Anticommutation bounds for the Kitaev model in a field on a trivalent cage of 1 triangle, 5 quadrilaterals, 1 pentagon, 1 hexagon and 2 heptagons

With Pauli matrices X, Y, Z on 16 sites, H is the sum of
−XᵢXⱼ on i–j = 1–2, 3–13, 4–5, 6–8, 7–10, 9–16, 11–12, 14–15
−YᵢYⱼ on i–j = 1–5, 2–3, 4–12, 6–7, 8–9, 10–11, 13–14, 15–16
−3ZᵢZⱼ on i–j = 1–15, 2–14, 3–4, 5–6, 7–8, 9–10, 11–16, 12–13
−2Zᵢ on every site
Bound its lowest eigenvalue E₀.

Bounds, including those on the stars' eigenvalues, are rounded outwards (lower ones down, upper ones up). Percentages come from the printed bounds.

The 40 terms alone give E₀ ≥ −16×1 − 8×3 − 16×2 = −72. If strings P anticommute in pairs, (Σ cP)² = Σ c². Split H into such groups, and add up their minima:
  −X₁X₂ − Y₂Y₃ − 3Z₂Z₁₄ ≥ −√11
  −X₃X₁₃ − Y₁₃Y₁₄ − 3Z₁₂Z₁₃ ≥ −√11
  −X₄X₅ − Y₄Y₁₂ − 3Z₃Z₄ ≥ −√11
  −X₆X₈ − 2Z₆ ≥ −√5
  −X₇X₁₀ − Y₆Y₇ − 3Z₇Z₈ ≥ −√11
  −X₉X₁₆ − Y₈Y₉ − 3Z₉Z₁₀ ≥ −√11
  −X₁₁X₁₂ − Y₁₀Y₁₁ − 3Z₁₁Z₁₆ ≥ −√11
  −X₁₄X₁₅ − Y₁₅Y₁₆ − 3Z₁Z₁₅ ≥ −√11
  −Y₁Y₅ − 3Z₅Z₆ ≥ −√10
  the 15 terms left, one by one, ≥ −30
So E₀ ≥ −7×√11 − √5 − √10 − 15×2 ≥ −58.615.

Halving some terms between two groups does better:
  −0.5X₁X₂ − 0.5Y₁Y₅ − 3Z₁Z₁₅ ≥ −√9.5
  −0.5X₁X₂ − 0.5Y₂Y₃ − 2Z₂ ≥ −√4.5
  −0.5X₃X₁₃ − 0.5Y₂Y₃ − 3Z₃Z₄ ≥ −√9.5
  −0.5X₃X₁₃ − 0.5Y₁₃Y₁₄ − 2Z₁₃ ≥ −√4.5
  −0.5X₄X₅ − 0.5Y₁Y₅ − 3Z₅Z₆ ≥ −√9.5
  −0.5X₄X₅ − 0.5Y₄Y₁₂ − 2Z₄ ≥ −√4.5
  −0.5X₆X₈ − 0.5Y₆Y₇ − 2Z₆ ≥ −√4.5
  −0.5X₆X₈ − 0.5Y₈Y₉ − 2Z₈ ≥ −√4.5
  −0.5X₇X₁₀ − 0.5Y₆Y₇ − 3Z₇Z₈ ≥ −√9.5
  −0.5X₇X₁₀ − 0.5Y₁₀Y₁₁ − 2Z₁₀ ≥ −√4.5
  −0.5X₉X₁₆ − 0.5Y₈Y₉ − 3Z₉Z₁₀ ≥ −√9.5
  −0.5X₉X₁₆ − 0.5Y₁₅Y₁₆ − 2Z₁₆ ≥ −√4.5
  −0.5X₁₁X₁₂ − 0.5Y₄Y₁₂ − 3Z₁₂Z₁₃ ≥ −√9.5
  −0.5X₁₁X₁₂ − 0.5Y₁₀Y₁₁ − 3Z₁₁Z₁₆ ≥ −√9.5
  −0.5X₁₄X₁₅ − 0.5Y₁₃Y₁₄ − 3Z₂Z₁₄ ≥ −√9.5
  −0.5X₁₄X₁₅ − 0.5Y₁₅Y₁₆ − 2Z₁₅ ≥ −√4.5
  the 8 terms left, one by one, ≥ −16
So E₀ ≥ −8×√9.5 − 8×√4.5 − 8×2 ≥ −57.629.

Or split H into stars, each with the field on a site and half of each of its bonds. Their lowest eigenvalues are at least −3.571 for {1…16}, so E₀ ≥ −57.136.

From above, take a stabilizer state with Z₁ = Z₂ = Z₃ = Z₄ = Z₅ = Z₆ = Z₇ = Z₈ = Z₉ = Z₁₀ = Z₁₁ = Z₁₂ = Z₁₃ = Z₁₄ = Z₁₅ = Z₁₆ = +1. Then Z₁Z₁₅ = Z₁·Z₁₅ = +1, Z₂Z₁₄ = Z₂·Z₁₄ = +1, Z₃Z₄ = Z₃·Z₄ = +1, Z₅Z₆ = Z₅·Z₆ = +1, Z₇Z₈ = Z₇·Z₈ = +1, Z₉Z₁₀ = Z₉·Z₁₀ = +1, Z₁₁Z₁₆ = Z₁₁·Z₁₆ = +1 and Z₁₂Z₁₃ = Z₁₂·Z₁₃ = +1. The other 16 terms average 0, as each anticommutes with one of these (X₁X₂ with Z₁, X₃X₁₃ with Z₃, X₄X₅ with Z₄, X₆X₈ with Z₆, X₇X₁₀ with Z₇, X₉X₁₆ with Z₉, X₁₁X₁₂ with Z₁₁, X₁₄X₁₅ with Z₁₄, …). So E₀ ≤ −8×3 − 16×2 = −56.

A Lanczos vector on 65,536 states certifies E₀ ≤ −56.79791. Relative to that upper bound, the groups are 1.5% off, the stars 0.60% and the stabilizer state 1.4%. A moment bound minimizes ⟨H⟩ requiring only ⟨O†O⟩ ≥ 0, for O in the span of 1 and:
  the 48 single Paulis (376 moments after symmetry): E₀ ≥ −57.971, 2.1% off
  the 40 terms, knowing only which anticommute (Lovász): E₀ ≥ −57.132, 0.59% off
  the terms, with their true products (716 moments, 0.2 s): E₀ ≥ −56.886, 0.16% off

Uncertified means of each type of term:
term | Lovász | last relaxation | a ground state
XX | 0.140 | 0.110 | 0.100
YY | 0.140 | 0.110 | 0.099
ZZ | 0.980 | 0.982 | 0.980
Z | 0.980 | 0.986 | 0.990